Confining the equilibrium size of ¹A₁ in two electrons on charges 1/2, 3/2 and 1/2 (isosceles triangle with apex angle 90°)

Two electrons move in the continuum around fixed point charges: X(1) and X(3) are each a distance R from X(2), at an angle of 90°. In atomic units Ĥ = h₁ + h₂ + 1/r₁₂ + C/R, with h = −∇²/2 − (1/2)/r_X(1) − (3/2)/r_X(2) − (1/2)/r_X(3). Here C/R is the centres' exact repulsion, so C is 2·(3/4)/1 + (1/4)/1.414 ≈ 1.677. The point group is C2v, with X(1) at (0, 0.71, −0.42)R, X(2) at (0, 0, 0.28)R and X(3) at (0, −0.71, −0.42)R. E(R) is the lowest level in ¹A₁ (totally symmetric). Where is its minimum, with the shape held fixed?

Bounds are rounded outwards (lower ones down, upper ones up), C is rounded down in the bound for small R, and each chord's constant term comes from its rounded slope. Gaps and the percentage come from the printed numbers, and the gaps are rounded up.

At each size, h is replaced by certified lower bounds on its levels, and 1/r₁₂ by the smaller (Q r₁₂ Q)⁻¹ on a set Q of orbital pairs. That is Bazley's lower bound on E, and it also gives a ρ below the next level. A normalized ψ of K correlated Gaussians gives the upper bound λ, with residual r = (Ĥ − λ)ψ. For a shift c that makes Ĥ + c positive, (Ĥ − E)(Ĥ − ρ)/(Ĥ + c) ≥ 0. This weighted form of Temple's inequality puts E within the gap μ(ρ + c)/(ρ − λ) of λ, for a certified μ ≥ ⟨r|(Ĥ + c)⁻¹|r⟩, rounded up far enough to cover the rounding of λ. An uncertified scan with a small basis locates the well and guides the choice of sizes. At R = 1.68, where ρ = −1.032 and c = 6.002:

K | λ | weighted gap
8 | −1.6352 | 0.0118·4.97/0.6032 ≤ 0.0973
16 | −1.6399 | 0.00211·4.97/0.6079 ≤ 0.0173
32 | −1.64070 | 0.000331·4.97/0.60870 ≤ 0.00271
64 | −1.640831 | 2.46×10⁻⁵·4.97/0.608831 ≤ 0.000201
128 | −1.6408400 | 2.49×10⁻⁶·4.97/0.6088400 ≤ 0.0000204
256 | −1.64084094 | 2.85×10⁻⁷·4.97/0.60884094 ≤ 0.00000233

The well's lowest upper bound is U = −1.64084094, at R = 1.68. Other sizes, each with its own c, can do with fewer Gaussians where they lie well above that:

R | Bazley | ρ | K | λ | weighted gap | best lower bound L | seconds
0.65 | −1.1288 | −0.072 | 8 | −1.0827 | 0.0141·6.149/1.0107 ≤ 0.0858 | −1.1288 | 6.2
1.15 | −1.6143 | −0.803 | 32 | −1.58301 | 0.000296·5.139/0.78001 ≤ 0.00196 | −1.58497 | 6.4
1.43 | −1.6614 | −0.950 | 64 | −1.632185 | 2.56×10⁻⁵·5.078/0.682185 ≤ 0.000191 | −1.632376 | 10
1.56 | −1.6676 | −0.997 | 64 | −1.639147 | 2.62×10⁻⁵·4.929/0.642147 ≤ 0.000202 | −1.639349 | 10
1.625 | −1.6690 | −1.017 | 128 | −1.6405165 | 2.60×10⁻⁶·4.952/0.6235165 ≤ 0.0000207 | −1.6405372 | 20
1.653 | −1.6692 | −1.025 | 256 | −1.64076710 | 3.53×10⁻⁷·4.961/0.61576710 ≤ 0.00000285 | −1.64076995 | 54
1.667 | −1.6693 | −1.029 | 256 | −1.64082485 | 3.84×10⁻⁷·4.966/0.61182485 ≤ 0.00000312 | −1.64082797 | 46
1.673 | −1.6692 | −1.030 | 256 | −1.64083669 | 2.90×10⁻⁷·4.968/0.61083669 ≤ 0.00000236 | −1.64083905 | 46
1.68 | −1.6692 | −1.032 | 256 | −1.64084094 | 2.85×10⁻⁷·4.97/0.60884094 ≤ 0.00000233 | −1.64084327 | 49
1.686 | −1.6692 | −1.034 | 256 | −1.64083657 | 3.49×10⁻⁷·4.972/0.60683657 ≤ 0.00000286 | −1.64083943 | 49
1.691 | −1.6694 | −1.035 | 256 | −1.64082743 | 3.49×10⁻⁷·4.974/0.60582743 ≤ 0.00000287 | −1.64083030 | 51
1.703 | −1.6694 | −1.039 | 256 | −1.64078561 | 2.89×10⁻⁷·4.977/0.60178561 ≤ 0.00000240 | −1.64078801 | 54
1.73 | −1.6691 | −1.045 | 128 | −1.6405928 | 2.47×10⁻⁶·4.786/0.5955928 ≤ 0.0000199 | −1.6406127 | 18
1.79 | −1.6718 | −1.061 | 128 | −1.6397341 | 2.65×10⁻⁶·4.803/0.5787341 ≤ 0.0000220 | −1.6397561 | 15
1.92 | −1.6683 | −1.089 | 64 | −1.636275 | 2.39×10⁻⁵·4.838/0.547275 ≤ 0.000212 | −1.636487 | 6.5
2.2 | −1.6521 | −1.135 | 64 | −1.624648 | 2.32×10⁻⁵·4.703/0.489648 ≤ 0.000223 | −1.624871 | 6.5
2.8 | −1.6248 | −1.205 | 32 | −1.59570 | 0.000236·4.797/0.39070 ≤ 0.00290 | −1.59860 | 4.9
4 | −1.5840 | −1.266 | 32 | −1.55334 | 0.000157·4.915/0.28734 ≤ 0.00269 | −1.55603 | 4.7
6.5 | −1.5486 | −1.287 | 32 | −1.51609 | 6.40×10⁻⁵·5.056/0.22909 ≤ 0.00142 | −1.51751 | 4.8
11 | −1.5227 | −1.271 | 16 | −1.4945 | 0.000518·5.177/0.2235 ≤ 0.0120 | −1.5065 | 4.3

Scaling lengths by R turns R²Ĥ into a kinetic energy plus R times a fixed potential, so R²E is concave and lies above its chords. Between sizes a and b, R²(E − U) is therefore at least its own chord less |U|(R − a)(b − R). Give each size with L > U the reach w = R√((L − U)/|U|), rounded down. By Cauchy–Schwarz, E stays above U between two sizes whose reaches add up to more than the step between them:

R | L − U | w | w + next w, against the step
0.65 | 0.51204094 | 0.363 | 0.575 > 0.5
1.15 | 0.05587094 | 0.212 | 0.314 > 0.28
1.43 | 0.00846494 | 0.102 | 0.149 > 0.13
1.56 | 0.00149194 | 0.047 | 0.0691 > 0.065
1.625 | 0.00030374 | 0.0221 | 0.0329 > 0.028
1.653 | 0.00007099 | 0.0108 | 0.01548 > 0.014
1.667 | 0.00001297 | 0.00468 | 0.00647 > 0.006
1.673 | 0.00000189 | 0.00179 | —
1.68 | −0.00000233 | no reach | —
1.686 | 0.00000151 | 0.00161 | 0.00591 > 0.005
1.691 | 0.00001064 | 0.0043 | 0.01397 > 0.012
1.703 | 0.00005293 | 0.00967 | 0.03007 > 0.027
1.73 | 0.00022824 | 0.0204 | 0.0664 > 0.06
1.79 | 0.00108484 | 0.046 | 0.1449 > 0.13
1.92 | 0.00435394 | 0.0989 | 0.3159 > 0.28
2.2 | 0.01596994 | 0.217 | 0.666 > 0.6
2.8 | 0.04224094 | 0.449 | 1.358 > 1.2
4 | 0.08481094 | 0.909 | 2.689 > 2.5
6.5 | 0.12333094 | 1.78 | 4.92 > 4.5
11 | 0.13434094 | 3.14 | —

For small R, uniting the centres and dropping the electrons' repulsion (1s², charge 5/2) gives E ≥ −6.25 + 1.6767/R, which is at least −0.67 up to R = 0.3. Its reach there is 0.23, and 0.593 > 0.35 joins it to R = 0.65. Over R ≤ 11, then, E is lowest between R = 1.673 and 1.686 (±0.39%), which proves a local minimum. The chords there, rounded down to R²E ≥ 4.61465448 − 5.50343484R and 4.64459939 − 5.52125919R, keep E above −1.6408485 and −1.6408468, so that minimum is in [−1.6408485, −1.64084094]. Reaching R = 11 from there costs at least 0.13434094. Bazley's bounds alone first exceed U at R = 1.15 and 2.8, going outwards.